A conformal image of the disc, of degree 7

The region is the image of |z| < 1 under f = z + z²/2 + 2z³/9 + z⁴/6 + 2z⁵/15 + z⁶/9 + z⁷/21. Bound the lowest eigenvalue λ of the continuum −∇² with a hard wall.

Bounds are rounded outwards (lower ones down, upper ones up). Gaps and percentages come from the printed bounds.

Here f′ = 1 + z + 2z²/3 + 2z³/3 + 2z⁴/3 + 2z⁵/3 + z⁶/3. As (1 − z)f′ = 1 − z²/3 − z⁶/3 − z⁷/3 has a positive real part, f is close-to-convex and so one-to-one (Kaplan). Pulled back to the disc, with z = r exp(iθ), the problem is −∇²ψ = λ|f′|²ψ. The area is π(1 + 1/2 + 4/27 + 1/9 + 4/45 + 2/27 + 1/63) ≤ 1.93810π, so with j = 2.4048255…, Faber–Krahn gives λ ≥ j²/1.93810 ≥ 2.983. The trial state 1 − r² gives λ ≤ 1/(1/6 + 1/24 + 1/135 + 1/270 + 2/945 + 1/756 + 1/4536) ≤ 4.483. The torsion function solves −∇²w₁ = |f′|² term by term:

source | term of w₁ | ∫source×w₁/π
1 | (1 − r²)/4 | 1139/6048
r² | (1 − r⁴)/16 | 0.06628
4r⁴/9 | (1 − r⁶)/81 | 0.01524
4r⁶/9 | (1 − r⁸)/144 | 0.00936
4r⁸/9 | (1 − r¹⁰)/225 | 0.00635
4r¹⁰/9 | (1 − r¹²)/324 | 0.00460
r¹²/9 | (1 − r¹⁴)/1764 | 0.00087
2r × cos θ | (r − r³)/4 × cos θ | 23/336
4r³/3 × cos θ | (r − r⁵)/18 × cos θ | 0.02372
8r⁵/9 × cos θ | (r − r⁷)/54 × cos θ | 0.00975
8r⁷/9 × cos θ | (r − r⁹)/90 × cos θ | 0.00663
8r⁹/9 × cos θ | (r − r¹¹)/135 × cos θ | 0.00481
4r¹¹/9 × cos θ | (r − r¹³)/378 × cos θ | 0.00183
4r²/3 × cos 2θ | (r² − r⁴)/9 × cos 2θ | 0.01314
4r⁴/3 × cos 2θ | (r² − r⁶)/24 × cos 2θ | 0.00814
8r⁶/9 × cos 2θ | 2(r² − r⁸)/135 × cos 2θ | 0.00371
8r⁸/9 × cos 2θ | (r² − r¹⁰)/108 × cos 2θ | 0.00269
4r¹⁰/9 × cos 2θ | (r² − r¹²)/315 × cos 2θ | 0.00102
4r³/3 × cos 3θ | (r³ − r⁵)/12 × cos 3θ | 53/9072
4r⁵/3 × cos 3θ | (r³ − r⁷)/30 × cos 3θ | 0.00397
8r⁷/9 × cos 3θ | (r³ − r⁹)/81 × cos 3θ | 0.00192
4r⁹/9 × cos 3θ | (r³ − r¹¹)/252 × cos 3θ | 0.00073
4r⁴/3 × cos 4θ | (r⁴ − r⁶)/15 × cos 4θ | 0.00280
4r⁶/3 × cos 4θ | (r⁴ − r⁸)/36 × cos 4θ | 0.00203
4r⁸/9 × cos 4θ | (r⁴ − r¹⁰)/189 × cos 4θ | 0.00051
4r⁵/3 × cos 5θ | (r⁵ − r⁷)/18 × cos 5θ | 11/9072
2r⁷/3 × cos 5θ | (r⁵ − r⁹)/84 × cos 5θ | 0.00046
2r⁶/3 × cos 6θ | (r⁶ − r⁸)/42 × cos 6θ | 1/7056

The last column adds up to m₁ ≤ 0.45454. The disc with the same torsional rigidity πm₁ has a lower level (Kohler-Jobin), so λ ≥ j²/√(8m₁) ≥ 3.0327. Iterate −∇²wₙ₊₁ = |f′|²wₙ exactly, with mₙ = ∫|f′|²wₙ/π and m₀ = area/π. Then wₙ has the energy m₂ₙ₋₁/m₂ₙ, an upper bound, and the variance m₂ₙ₋₂/m₂ₙ − (m₂ₙ₋₁/m₂ₙ)². From below, Payne–Rayner's (∫ψ)² ≥ (4π/λ)∫ψ² gives λ²ⁿ⁺¹ ≥ 4/m₂ₙ, and Temple can use λ₂ ≥ 5.96, twice Faber–Krahn's bound (Krahn–Szegő).

n | m₂ₙ₋₁ | m₂ₙ | variance | Payne–Rayner | Temple | upper | Temple's gap/upper | time so far
1 | 0.45453354 | 0.14309894 | 3.454 | 3.0348 | 1.935 | 3.177 | 39% | 5 ms
2 | 0.046522416 | 0.015204789 | 0.050 | 3.0480 | 3.042 | 3.060 | 0.59% | 30 ms
3 | 0.0049741633 | 0.0016275739 | 0.001743 | 3.0504 | 3.05558 | 3.05619 | 0.020% | 0.1 s

The best mixtures of the first two, three and four iterates put λ in [3.0484, 3.0567], [3.056018, 3.056045] and [3.056041, 3.056043]. Against the last upper bound, Faber–Krahn is 2.4% too low, and Kohler-Jobin 0.76%.